Spectral gap of a quantum graph with 13 vertices and 19 wires

The wires are BE, BH, CD, CJ, DF, EG, GJ, HK, IK, IM of length 1; AB, DL, EF, FH, HI of length 2; AC, AF, BJ, GK of length 3. The Hamiltonian is −d²/dx², with ψ continuous and outgoing slopes that add up to zero at each vertex, so λ₁ = 0. Bound the gap λ₂. Does deleting a wire raise it or lower it?

Bounds are rounded outwards (lower ones down, upper ones up). Percentages and ratios come from the printed bounds.

Cutting DL or IM disconnects the graph, so rearrangement compares it only with an interval of the same length 32 (Nicaise): λ₂ ≥ π²/1024 ≥ 0.00963.

From above, take ψ linear on each wire, with A = −4, B = 1, C = −5, D = −6, E = 0, F = −3, G = 1, H = 5, I = 10, J = −2, K = 8, L = −9, M = 11.

wire | ℓ | ∫ψ′² | ∫ψ | ∫ψ²
AB | 2 | 25/2 | −3 | 26/3
AC | 3 | 1/3 | −27/2 | 61
AF | 3 | 1/3 | −21/2 | 37
BE | 1 | 1 | 1/2 | 1/3
BH | 1 | 16 | 3 | 31/3
BJ | 3 | 3 | −3/2 | 3
CD | 1 | 1 | −11/2 | 91/3
CJ | 1 | 9 | −7/2 | 13
DF | 1 | 9 | −9/2 | 21
DL | 2 | 9/2 | −15 | 114
EF | 2 | 9/2 | −3 | 6
EG | 1 | 1 | 1/2 | 1/3
FH | 2 | 32 | 2 | 38/3
GJ | 1 | 9 | −1/2 | 1
GK | 3 | 49/3 | 27/2 | 73
HI | 2 | 25/2 | 15 | 350/3
HK | 1 | 9 | 13/2 | 43
IK | 1 | 4 | 9 | 244/3
IM | 1 | 1 | 21/2 | 331/3
all | 32 | 146 | 0 | 743

Its mean is zero, so λ₂ ≤ 146/743 = 146/743 ≤ 0.1966.

On all such functions, ∫ψ′² − 0.18∫ψ² has the diagonal (0.6867, 2.413, 2.033, 2.26, 2.26, 1.853, 2.033, 2.64, 2.26, 2.033, 2.033, 0.38, 0.94) and the off-diagonals −1.03 for ℓ = 1, −0.56 for ℓ = 2 and −0.4233 for ℓ = 3. Of its pivots 0.687, 1.96, 1.71, 1.64, 1.69, 0.123, −0.812, 24.7, 2.25, 3.43, 1.17, 0.225, 0.084, one is negative, so these functions' gap exceeds 0.18. The rest of a general ψ vanishes at the vertices, adds its energy without a cross term, and costs at least π²/9. By Cauchy–Schwarz, 1/λ₂ ≤ 1/0.18 + 9/π², so λ₂ ≥ 0.1546. Dividing the wires into equal elements, the same two arguments give:

length | nodes | lower | upper | width/upper | time
1 | 26 | 0.1833 | 0.1868 | 1.9% | 2 ms
1/2 | 58 | 0.18378 | 0.18465 | 0.47% | 5 ms
1/4 | 122 | 0.18389 | 0.18412 | 0.12% | 10 ms
1/8 | 250 | 0.183925 | 0.183979 | 0.029% | 60 ms

On a wire of length ℓ, a solution of energy k² is fixed by its end values, which allows an exact count. The number of levels below k² is Σ⌊kℓ/π⌋ plus the number of negative Gaussian pivots of the vertex matrix with diagonal Σ cot kℓ and off-diagonals −1/sin kℓ.

Here every kℓ is below π, so only the pivots count.

k | pivots, A to M | count
0.42887 | 1.45, 4.32, 3.71, 3.68, 3.79, −0.842, 5.60, 12.3, 5.10, 5.93, 2.40, 0.464, 8.3×10⁻⁵ | 1
0.42888 | 1.45, 4.32, 3.71, 3.68, 3.79, −0.843, 5.60, 12.2, 5.10, 5.92, 2.40, 0.464, −5.4×10⁻⁵ | 2

The count alone gives 0.1839294 ≤ λ₂ ≤ 0.1839381, and its lower bound is 19 times the first one.

Deleting a wire removes both a connection and some length. The same count is repeated for each wire that lies on a loop.

deleted | trial ψ at its vertices | new λ₂ ≥ | new λ₂ ≤ | change of midpoint
FH | −3, 5 | 0.13304 | 0.13305 | −28%
GK | 1, 8 | 0.16498 | 0.16499 | −10%
AB | −4, 1 | 0.14814 | 0.14815 | −19%
HI | 5, 10 | 0.18975 | 0.18976 | +3.2%
BH | 1, 5 | 0.12129 | 0.12130 | −34%
BJ | 1, −2 | 0.18045 | 0.18046 | −1.9%
CJ | −5, −2 | 0.13298 | 0.13299 | −28%
DF | −6, −3 | 0.12856 | 0.12857 | −30%
EF | 0, −3 | 0.17443 | 0.17444 | −5.2%
GJ | 1, −2 | 0.14996 | 0.14997 | −18%
HK | 5, 8 | 0.16373 | 0.16374 | −11%
IK | 10, 8 | 0.17854 | 0.17855 | −2.9%
AC | −4, −5 | 0.19976 | 0.19977 | +8.6%
AF | −4, −3 | 0.19210 | 0.19211 | +4.4%
BE | 1, 0 | 0.18166 | 0.18167 | −1.2%
CD | −5, −6 | 0.16854 | 0.16855 | −8.4%
EG | 0, 1 | 0.18051 | 0.18052 | −1.9%

Among these, the largest rise is 8.6%, for AC, and the largest fall is 34%, for BH.